Is the ground state in a magnetic field rotationally symmetric?

(a) A particle in the plane has H = −∇² − BL + B²r²/4 + v, with L its angular momentum, B = 6 and v = r²/2 + 1/(2r⁴). Let E(m) be its lowest energy with L = m. Without a field the ground state has m = 0. Prove or refute that it still has.
(b) As in (a), with v = 2r² + 1/(2r⁴).
(c) As in (a), with v = 4r² + 1/(2r⁴).

Bounds are rounded outwards (lower ones down, upper ones up). Differences and percentages come from the rounded numbers as printed.

(a) For ψ = rᵐe^(imθ)f(r) with m ≥ 0, f is a radial function in 2m + 2 dimensions with V = v + B²r²/4 − mB, and E(−m) = E(m) + 2mB.

For m = 4, V = 19r²/2 − 24 + 1/(2r⁴). Take f = φ = e^(−3r²/2), so that f′/φ = −3r. Averaging over the normalized φ², ⟨rⁿ⁺²⟩/⟨rⁿ⟩ = (n + 10)/6, so ⟨1/r⁴⟩ = 3/4 and ⟨r²⟩ = 5/3. Then
  kinetic = ⟨9r²⟩ = 15
  potential = ⟨19r²/2 − 24 + 1/(2r⁴)⟩ = 95/6 − 24 + 3/8 = −187/24
and E(4) ≤ 15 − 187/24 = 173/24 < 7.21.

For m = 0, V = 19r²/2 + 1/(2r⁴). For real W(r), integrating ‖ψ′ + Wψ‖² by parts gives H = A†A + U, with A = d/dr + W and U = V + div W − W², where div W = W′ + W/r (it is enough to treat ψ that vanish near r = 0). As A†A ≥ 0, E(0) ≥ inf U, and a number lies under U if the difference can be written with no negative term. With W = ar, U = (19/2 − a²)r² + 2a + 1/(2r⁴), and inf U is largest near a = 1.83. For W = 2r,
  div W = 4 and W² = 4r²
  U = 11r²/2 + 4 + 1/(2r⁴)
  r⁴(U − 43/5) = 11r⁶/2 − 23r⁴/5 + 1/2 = (11/2)r²(r² − 3/5)² + 2(r² − 1/2)² + r²/50 ≥ 0
so E(0) ≥ 43/5 = 8.6.

So the claim is false. Uncertified, the levels for m = 0 to 5 are 14.296, 9.892, 7.991, 7.355, 7.200 and 7.219. The proved E(0) − E(4) ≥ 8.6 − 7.21 = 1.39 is 20% of the numerical difference.

(b) For m = 3, V = 11r² − 18 + 1/(2r⁴). Take f = φ = e^(−3r²/2), so that f′/φ = −3r. Averaging over the normalized φ², ⟨rⁿ⁺²⟩/⟨rⁿ⟩ = (n + 8)/6, so ⟨1/r⁴⟩ = 3/2 and ⟨r²⟩ = 4/3. Then
  kinetic = ⟨9r²⟩ = 12
  potential = ⟨11r² − 18 + 1/(2r⁴)⟩ = 44/3 − 18 + 3/4 = −31/12
and E(3) ≤ 12 − 31/12 = 113/12 < 9.417.

For m = 0, V = 11r² + 1/(2r⁴). With W = ar, U = (11 − a²)r² + 2a + 1/(2r⁴), and inf U is largest near a = 1.94. For W = 2r,
  div W = 4 and W² = 4r²
  U = 7r² + 4 + 1/(2r⁴)
  r⁴(U − 142/15) = 7r⁶ − 82r⁴/15 + 1/2 = 7r²(r² − 1/2)² + (49/32)(r² − 4/7)² + r⁴/480 ≥ 0
so E(0) ≥ 142/15 > 9.466.

So the claim is false. Uncertified, the levels for m = 0 to 5 are 15.5630, 11.2492, 9.6034, 9.3344, 9.6027 and 10.0685. The proved E(0) − E(3) ≥ 9.466 − 9.417 = 0.049 is 0.79% of the numerical difference.

(c) For m = 2, V = 13r² − 12 + 1/(2r⁴). Take f = φ = r e^(−2r²), so that f′/φ = 1/r − 4r. Averaging over the normalized φ², ⟨rⁿ⁺²⟩/⟨rⁿ⟩ = (n + 8)/8, so ⟨1/r⁴⟩ = 8/3, ⟨1/r²⟩ = 4/3 and ⟨r²⟩ = 1. Then
  kinetic = ⟨16r² − 8 + 1/r²⟩ = 16 − 8 + 4/3 = 28/3
  potential = ⟨13r² − 12 + 1/(2r⁴)⟩ = 13 − 12 + 4/3 = 7/3
and E(2) ≤ 28/3 + 7/3 = 35/3 < 11.67.

For m = 0, V = 13r² + 1/(2r⁴). With W = b + a/r, U = 13r² − b² + (b − 2ab)/r − a²/r² + 1/(2r⁴), and inf U is largest near a = −4.10 and b = 5.80. For W = 19/3 − 13/(3r),
  div W = 19/(3r) and W² = 361/9 − 494/(9r) + 169/(9r²)
  U = 13r² − 361/9 + 551/(9r) − 169/(9r²) + 1/(2r⁴)
  r⁴(U − 31/2) = 13r⁶ − 1001r⁴/18 + 551r³/9 − 169r²/9 + 1/2 = (r − 1)²[(r − 1/3)²(13r² + 103r/3 + 299/72) + (1/72)(r − 5/3)²] + r⁵/3 ≥ 0
so E(0) ≥ 31/2 = 15.5.

So the claim is false. Uncertified, the levels for m = 0 to 4 are 17.147, 12.942, 11.605, 11.783 and 12.569. The proved E(0) − E(2) ≥ 15.5 − 11.67 = 3.83 is 69% of the numerical difference.